Bounds on CHeH⁷⁺ (line, R = 0.8 bohr) carried over from other molecules

Two electrons move in the continuum around fixed nuclei: C, He and H lie on a line in that order, with spacing R, where R = 0.8. In atomic units Ĥ = h₁ + h₂ + 1/r₁₂, with h = −∇²/2 − 6/r_C − 2/r_He − 1/r_H. Energies omit the nuclear repulsion, 2/0.8 + 12/0.8 + 6/1.6 = 21.25. The point group is C∞v, of whose rotations about the z axis only multiples of 45° are used to sort the states. How well do certified results for other charges and sizes bound the energy E of its lowest singlet and triplet, with no new integral?

Bounds are rounded outwards (lower ones down, upper ones up), with L/κ and its weighted sum rounded down and the cost of missing charge up. Percentages come from the printed numbers.

Let another molecule have the certified lower bound L, and fit on some of these centres when enlarged κ times. Scaling gives κT − ΣZ/r + 1/r₁₂ ≥ L/κ with its charges Z, where T is the kinetic energy. From a library of solved molecules of comparable charge and size, a linear program picks some, with weights w that use no more repulsion than Ĥ has (Σw ≤ 1), and leave a share t = 1 − Σwκ ≥ 0 of T. If charges totalling z are missing once w is rounded down, they and tT are bounded like a hydrogenic atom, which costs z²/t for singlets and 5z²/(8t) for triplets. Then E is at least Σ wL/κ less that cost. Each row names a molecule, its charges and the centres that it is put on, and κ is the first two centres' distance here over that in the molecule (rounded up if irrational).

singlets of diatomics | L | κ | Z at C | Z at He | Z at H | L/κ | w
BeHe⁴⁺ (4, 2) on C, He | −16.921 | 0.8/1.25 = 0.64 | 4 | 2 | 0 | −26.440 | 0.202
BeLi⁵⁺ (4, 3) on C, H | −16.063 | 1.6/2.5 = 0.64 | 4 | 0 | 3 | −25.099 | 0.333
OLi⁹⁺ (8, 3) on C, He | −69.275 | 0.8/0.6 = 4/3 | 8 | 3 | 0 | −51.957 | 0.321
FBe¹¹⁺ (9, 4) on C, He | −91.814 | 0.8/0.5 = 1.6 | 9 | 4 | 0 | −57.384 | 0.083
FB¹²⁺ (9, 5) on C, He | −96.031 | 0.8/0.5 = 1.6 | 9 | 5 | 0 | −60.020 | 0.059
weighted sum |  | 0.9976 | 5.986 | 1.994 | 0.999 | −38.6811 | 0.998

With z = 0.014 + 0.006 + 0.001 and t = 0.0024, E ≥ −38.6811 − 0.1838 = −38.8649.

singlets of up to three centres | L | κ | Z at C | Z at He | Z at H | L/κ | w
BeH₂⁴⁺ (4, 1, 1) on C, He, H | −16.076 | 0.8/1.25 = 0.64 | 4 | 1 | 1 | −25.119 | 0.175
BHeH⁶⁺ (5, 2, 1) on C, He, H | −27.098 | 0.8/1 = 0.8 | 5 | 2 | 1 | −33.873 | 0.225
BeLi⁵⁺ (4, 3) on C, H | −16.063 | 1.6/2.5 = 0.64 | 4 | 0 | 3 | −25.099 | 0.2
OLi⁹⁺ (8, 3) on C, He | −69.275 | 0.8/0.6 = 4/3 | 8 | 3 | 0 | −51.957 | 0.225
FBe¹¹⁺ (9, 4) on C, He | −91.814 | 0.8/0.5 = 1.6 | 9 | 4 | 0 | −57.384 | 0.175
weighted sum |  | 1 | 6 | 2 | 1 | −38.7696 | 1

No charge is missing, so E ≥ −38.7696. From above, the library's best singlet trial function for this shape, that of BeH₂⁴⁺ (4, 1, 1) on C, He, H, with κ = 0.64, has T ≤ 13.601, 1/r₁₂ ≤ 2.183 and Σ1/r ≥ 7.353 at C, 1.636 at He and 0.808 at H, so E ≤ 13.601/0.64² + (2.183 − 6·7.353 − 2·1.636 − 0.808)/0.64 ≤ −38.692.

triplets of diatomics | L | κ | Z at C | Z at He | Z at H | L/κ | w
NeBe¹²⁺ (10, 4) on C, H | −71.957 | 1.6/1 = 1.6 | 10 | 0 | 4 | −44.974 | 0.213
NeB¹³⁺ (10, 5) on C, H | −76.907 | 1.6/1 = 1.6 | 10 | 0 | 5 | −48.067 | 0.029
LiHe³⁺ (3, 2) on C, He | −9.062 | 0.8/1.5 = 8/15 | 3 | 2 | 0 | −16.992 | 0.264
BeHe⁴⁺ (4, 2) on C, He | −13.829 | 0.8/1.25 = 0.64 | 4 | 2 | 0 | −21.608 | 0.33
FB¹²⁺ (9, 5) on C, He | −77.693 | 0.8/0.5 = 1.6 | 9 | 5 | 0 | −48.559 | 0.161
weighted sum |  | 0.9968 | 5.981 | 1.993 | 0.997 | −30.4080 | 0.997

With z = 0.019 + 0.007 + 0.003 and t = 0.0032, E ≥ −30.4080 − 0.1643 = −30.5723.

triplets of up to three centres | L | κ | Z at C | Z at He | Z at H | L/κ | w
BHeH⁶⁺ (5, 1, 2) on C, He, H | −20.062 | 0.8/1 = 0.8 | 5 | 1 | 2 | −25.078 | 0.25
BHeH⁶⁺ (5, 2, 1) on C, He, H | −21.508 | 0.8/1 = 0.8 | 5 | 2 | 1 | −26.885 | 0.5
FLi¹⁰⁺ (9, 3) on C, He | −64.218 | 0.8/0.5 = 1.6 | 9 | 3 | 0 | −40.137 | 0.25
weighted sum |  | 1 | 6 | 2 | 1 | −29.7463 | 1

No charge is missing, so E ≥ −29.7463. From above, the library's best triplet trial function for this shape, that of BHeH⁶⁺ (5, 2, 1) on C, He, H, with κ = 0.8, has T ≤ 16.349, 1/r₁₂ ≤ 1.002 and Σ1/r ≥ 6.122 at C, 3.397 at He and 1.451 at H, so E ≤ 16.349/0.8² + (1.002 − 6·6.122 − 2·3.397 − 1.451)/0.8 ≤ −29.423.

Solving this system directly shows the losses. In brackets is each bound's distance from the direct upper bound, relative to the ionization energy (the ion's ground energy, from a separate trial function, less this level's upper bound: −21.151 + 38.725 = 17.574 for ¹Σ⁺, −21.151 + 29.547 = 8.396 for ³Σ⁺):

spin | direct enclosure | direct, without electron repulsion | carried lower bounds | carried upper bound
singlet | [−38.7257868, −38.7257580] | −42.310 (20%) | −38.8649 (0.79%), −38.7696 (0.25%) | −38.692 (0.19%)
triplet | [−29.547922, −29.547690] | −30.829 (15%) | −30.5723 (12%), −29.7463 (2.4%) | −29.423 (1.5%)

The carried bounds alone put the triplet at least 8.9457 above the singlet.